Pairing of 12 active electrons in levels of a ring: quasi-spin bounds

Above three frozen levels, the model keeps four levels (m=±3, m=±4, m=±5, m=±6) at ε = 0, 7, 16, 27 (in model units), with room for Ω = 2, 2, 2, 2 time-reversed pairs. All 12 electrons are paired (seniority 0). With p_j pairs in level j, and S₊ = Σ S_j₊ creating a pair in any state,
H = 14 p₂ + 32 p₃ + 54 p₄ − G S₊S₋, G = 5.
Bound the lowest energy E in this sector.

Bounds are rounded outwards (lower ones down, upper ones up), and the terms that go into them to the safe side. Gaps come from the printed numbers, unless stated otherwise.

The levels are quasi-spins 1, 1, 1, 1, with S_j₊S_j₋ = p_j(Ω_j − p_j + 1). The Fermi sea p = (2, 2, 2, 0) gives E ≤ 92 − 5·(2·1 + 2·1 + 2·1) = 62. The total quasi-spin is ≤ 4, so its Casimir gives S₊S₋ ≤ 6·3 = 18 and E ≥ 92 − 5·18 = 2. The state φ that attains 18 fills each level to 3/4, and has energy (3/4)·200 − 90 ≤ 60.00.

Hole pairs as bosons. The full levels have Σ 2ε_jΩ_j = 200, and S₊S₋ = S₋S₊ + 4. Since Ω_j − p_j ≥ S_j₋S_j₊/Ω_j, Cauchy–Schwarz shows that each of the 2 missing pairs takes away at most z, for any z > 54 with G Σ Ω_j/(z − 2ε_j) ≤ 1. At z = 75.187 that sum is 5·(2/75.187 + 2/61.187 + 2/43.187 + 2/21.187) < 1, so E ≥ 200 − 20 − 2·75.187 ≥ 29.62.

Cauchy–Schwarz. Here the hole ordering S₊S₋ = S₋S₊ + 4 does better. With weights w = 0.15, 0.19, 0.29, 0.37 of sum 1, S₋S₊ ≤ Σ S_j₋S_j₊/w_j, so H ≥ Σ f_j(p_j) − 20 with convex f_j:
f₁ = −(5/0.15)(p + 1)(2 − p), increments 0, 66.67
f₂ = 14 p − (5/0.19)(p + 1)(2 − p), increments 14.00, 66.63
f₃ = 32 p − (5/0.29)(p + 1)(2 − p), increments 32.00, 66.48
f₄ = 54 p − (5/0.37)(p + 1)(2 − p), increments 54.00, 81.03
The 6 smallest increments end at 66.63 (next: 66.67) and give p = (1, 2, 2, 1), so E ≥ −66.667 + 28 + 64 + 26.972 − 20 ≥ 32.30.

Two-level pieces. Write H as a sum of three pieces, each with one step of the spectrum and a share of G, so that E is at least the sum of their minima. With q pairs above level k, a piece is tridiagonal in q, for two quasi-spins that Perron–Frobenius makes maximal.
k | piece | quasi-spins | q | lowest ≥
1 | 14 q − 0.25 S₊S₋ | 1, 3 | 4 to 6 | 52.414
2 | 18 q − 1.75 S₊S₋ | 2, 2 | 2 to 4 | 14.176
3 | 22 q − 3 S₊S₋ | 3, 1 | 0 to 2 | −29.305
Piece 1 has diagonal (52.5, 67, 82.5) and off-diagonal −0.25·(√20, √12). Shifted by −52.414, its pivots are 0.0860, 0.0511, 15 > 0.
Piece 2 has diagonal (18.5, 33, 54.5) and off-diagonal −1.75·(√24, √24). Shifted by −14.176, its pivots are 4.32, 1.83, 0.069 > 0.
Piece 3 has diagonal (−18, −14, 2) and off-diagonal −3·(√12, √20). Shifted by 29.305, its pivots are 11.3, 5.75, 0.0099 > 0.
Summing all three, E ≥ 37.28.

Barta. No off-diagonal element of H is positive, so E is at least the least local energy Hψ/ψ of any ψ > 0. With the amplitude Π x_j^p_j on each placement of the 6 pairs, Hψ/ψ = Σ 2ε_j p_j − G[6 + (Σ p_j/x_j)(Σ (Ω_j − p_j) x_j)]. For x = 1, 0.814, 0.574, 0.282, the five lowest of the 10 fillings p and the highest are
(2, 2, 2, 0): 92 − 5·(6 + 7.942·0.564) ≥ 39.60
(2, 0, 2, 2): 172 − 5·(6 + 12.577·1.628) ≥ 39.62
(0, 2, 2, 2): 200 − 5·(6 + 13.0336·2) ≥ 39.66
(2, 2, 0, 2): 136 − 5·(6 + 11.55·1.148) ≥ 39.70
(1, 1, 2, 2): 186 − 5·(6 + 12.8051·1.814) ≥ 39.85
(1, 2, 2, 1): 146 − 5·(6 + 10.488·1.282) ≥ 48.77
So E ≥ 39.60.

The projected BCS state (S₁₊ + 0.79 S₂₊ + 0.53 S₃₊ + 0.25 S₄₊)⁶|0⟩/6! has a squared norm of about 0.0852, the t⁶ coefficient of (1 + t)² (1 + 0.6241 t)² (1 + 0.2809 t)² (1 + 0.0625 t)². It has ⟨p⟩ ≈ 1.88, 1.81, 1.59, 0.724 and, from unrounded values, Σ 2ε_j⟨p_j⟩ ≤ 115.2938 and ⟨S₊S₋⟩ ≥ 14.58861, so E ≤ 115.2938 − 5·14.58861 ≤ 42.351. Barta's least and greatest local energies Hψ/ψ for a converged ψ > 0 (10 components, 8 ms) give 42.262 ≤ E ≤ 42.263, with ⟨p⟩ ≈ 1.88, 1.81, 1.59, 0.724. That upper bound is a gain of 19.737 on the sea, of which this projected state misses 0.45%.

The column G = 5 gives the gap from each lower bound above to 42.263, as a share of that gain. The other two use their own gains, and retuned, unrounded bounds.
method | G = 1.25 | G = 5 | G = 20 | time
Casimir | 2017% | 204% | 29% | <1 ms
bosons | 19% | 64% | 18% | 60 ms
Cauchy–Schwarz | 0.92% | 50% | 22% | 10 ms
two-level pieces | 78% | 25% | 1.1% | 20 ms
Barta | 78% | 13% | 0.42% | 9 ms